Charge transfer with four strictly correlated electrons on 11 sites of a simple cubic lattice

A finite lattice model has four electrons, at most one per site. The sites are A (1,1,0), B (2,1,0), C (0,0,1), D (1,0,1), E (2,0,1), F (0,1,1), G (1,1,1), H (1,2,1), J (2,2,1), K (1,1,2), L (2,1,2). The Coulomb pair energy 60/r is rounded to w = 60, 42, 35, 30, 27, 24, 21 at squared distances r² = 1, 2, 3, 4, 5, 6, 8. For 0 ≤ x ≤ 0.6 the mean occupations are ρ = A x, B 0.4, C 0.2, D 0.1 + x, E 0.7 − x, F 0.2, G 0.4, H 0.5, J 0.6 − x, K 0.6, L 0.3. A plan is a mixture of configurations (lists of occupied sites) with these means, and V(x) is the least mean repulsion of any plan.

The pair energies are
   B  C  D  E  F  G  H  J  K  L
A 60 35 42 35 42 60 42 35 30 27
B    24 35 42 27 42 35 42 27 30
C       60 30 60 42 27 21 35 24
D          60 42 60 30 27 42 35
E             27 42 27 30 35 42
F                60 42 27 42 27
G                   60 42 60 42
H                      60 42 35
J                         35 42
K                            60

Lower bounds. For a potential u on the sites, let c be the least of repulsion minus summed u over the 330 configurations. Averaging over a plan gives V(x) ≥ c + Σ u_i ρ_i(x), a line of slope u_A + u_D − u_E − u_J. Each u below is optimal at the stated x, and a configuration that attains c is in brackets.
1. At x = 0, u = (25, 22, 0, 25, 22, 21, 69, 54, 43, 37, 26) has c = 211 − 138 = 73 (AEHK) and Σuρ = 141.3 − 15x, so V ≥ 214.3 − 15x.
2. At x = 0.6, u = (34, 12, 9, 49, 23, 33, 84, 24, 0, 33, 11) has c = 215 − 127 = 88 (ADFL) and Σuρ = 102.9 + 60x, so V ≥ 190.9 + 60x.
3. Lines 1 and 2 cross at x ≈ 0.31, where u = (21, 4, 0, 36, 19, 21, 71, 25, 8, 37, 20) has c = 228 − 119 = 109 (ADHK) and Σuρ = 96.6 + 30x, so V ≥ 205.6 + 30x.
4. Lines 1 and 3 cross at x ≈ 0.19, where u = (25, 20, 0, 25, 20, 21, 69, 40, 29, 37, 26) has c = 211 − 122 = 89 (AEHK) and Σuρ = 123.7 + x, so V ≥ 212.7 + x.
5. Lines 2 and 3 cross at x = 0.49, where u = (25, 8, 0, 40, 23, 21, 71, 21, 4, 33, 16) has c = 228 − 119 = 109 (ADHK) and Σuρ = 93.4 + 38x, so V ≥ 202.4 + 38x.
6. Lines 3 and 4 cross at x ≈ 0.24, where u = (25, 14, 0, 31, 20, 21, 69, 34, 23, 37, 26) has c = 211 − 116 = 95 (ADHL) and Σuρ = 115.3 + 13x, so V ≥ 210.3 + 13x.
7. Lines 2 and 5 cross at x ≈ 0.52, where u = (29, 12, 4, 44, 23, 28, 76, 24, 0, 30, 11) has c = 228 − 127 = 101 (ADHK) and Σuρ = 95.4 + 50x, so V ≥ 196.4 + 50x.
8. Lines 3 and 6 cross at x ≈ 0.28, where u = (21, 6, 0, 31, 16, 21, 69, 30, 15, 37, 22) has c = 211 − 104 = 107 (ADHL) and Σuρ = 101.3 + 21x, so V ≥ 208.3 + 21x.

Upper bounds. At both ends, and wherever the highest line changes, a plan attains it:
x = 0: 0.2 EFJK + 0.2 EGJK + 0.1 BCHL + 0.1 BDHL + 0.1 BEHK + 0.1 BGHL + 0.1 CEGJ + 0.1 EHJK costs 0.2·196 + 0.2·244 + 0.1·175 + 0.1·200 + 0.1·208 + 0.1·244 + 0.1·207 + 0.1·229 = 214.3.
Lines 1 and 4, x = 1.6/16 = 0.1: 0.2 EFJK + 0.2 EGJK + 0.1 AEHK + 0.1 BCHL + 0.1 BDHK + 0.1 BDHL + 0.1 BGHL + 0.1 CEGJ costs 0.2·196 + 0.2·244 + 0.1·211 + 0.1·175 + 0.1·211 + 0.1·200 + 0.1·244 + 0.1·207 = 212.8.
Lines 4 and 6, x = 2.4/12 = 0.2: 0.2 AEHK + 0.2 BDHK + 0.1 BCGL + 0.1 BDHL + 0.1 CGJL + 0.1 EFGJ + 0.1 EFJK + 0.1 EGJK costs 0.2·211 + 0.2·211 + 0.1·204 + 0.1·200 + 0.1·213 + 0.1·228 + 0.1·196 + 0.1·244 = 212.9.
Lines 6 and 8, x = 2/8 = 0.25: 0.25 BDHK + 0.15 AEHK + 0.15 BCGL + 0.1 ADHL + 0.1 EFGJ + 0.1 EFJK + 0.1 EGJK + 0.05 CGJL costs 0.25·211 + 0.15·211 + 0.15·204 + 0.1·211 + 0.1·228 + 0.1·196 + 0.1·244 + 0.05·213 = 213.55.
Lines 8 and 3, x = 2.7/9 = 0.3: 0.2 AEHK + 0.2 BCGL + 0.2 BDHK + 0.1 ADJK + 0.1 DFHL + 0.1 EFGJ + 0.1 EGJK costs 0.2·211 + 0.2·204 + 0.2·211 + 0.1·211 + 0.1·211 + 0.1·228 + 0.1·244 = 214.6.
Lines 3 and 5, x = 3.2/8 = 0.4: 0.2 ADHK + 0.2 BCGL + 0.2 BDHK + 0.1 ADJK + 0.1 AEHK + 0.1 EFGJ + 0.1 EFGL costs 0.2·228 + 0.2·204 + 0.2·211 + 0.1·211 + 0.1·211 + 0.1·228 + 0.1·240 = 217.6.
Lines 5 and 7, x = 6/12 = 0.5: 0.4 ADHK + 0.2 BCGL + 0.1 AEFK + 0.1 BDGL + 0.1 BDHK + 0.1 EFGJ costs 0.4·228 + 0.2·204 + 0.1·211 + 0.1·244 + 0.1·211 + 0.1·228 = 221.4.
Lines 7 and 2, x = 5.5/10 = 0.55: 0.5 ADHK + 0.2 BCGL + 0.1 BDGL + 0.05 AEFK + 0.05 BDFK + 0.05 BEFG + 0.05 EFGJ costs 0.5·228 + 0.2·204 + 0.1·244 + 0.05·211 + 0.05·215 + 0.05·240 + 0.05·228 = 223.9.
x = 0.6: 0.5 ADHK + 0.2 BCGL + 0.1 ADFL + 0.1 BDGK + 0.1 BEFG costs 0.5·228 + 0.2·204 + 0.1·215 + 0.1·266 + 0.1·240 = 226.9.
Mixing neighbouring plans attains it in between, so V is exact throughout. Its greatest sag below its end-to-end chord is 6, and relative to that the largest gap was 89% with 2 lines, 25% with 3, 12% with 4, 9.0% with 5, 4.5% with 6 and 3.5% with 7.

At a kink two potentials are optimal, so their difference stops a combination of counts n from fluctuating:
x | slope | in every optimal plan
0.1 | −15 → 1 | 7n(HJ) + n(BE) = 8
0.2 | 1 → 13 | n(D) − n(BHJ) = −1
0.25 | 13 → 21 | 2n(BJ) + n(AEHL) = 3
0.3 | 21 → 30 | 5n(D) + 3n(E) + 2n(G) − 2n(BL) − 5n(H) − 7n(J) = −2
0.4 | 30 → 38 | 2n(ABDE) + n(CFG) = 4
0.5 | 38 → 50 | 3n(F) + n(G) − n(H) − 4n(E) − 7n(K) − 8n(J) − 9n(L) = −8, and also n(CDF) = 1
0.55 | 50 → 60 | 8n(G) + 5n(ACDF) + 3n(K) = 13, and also n(ACDFG) = 2
For any bias b between −15 and 1, V(x) − bx is least at x = 0.1.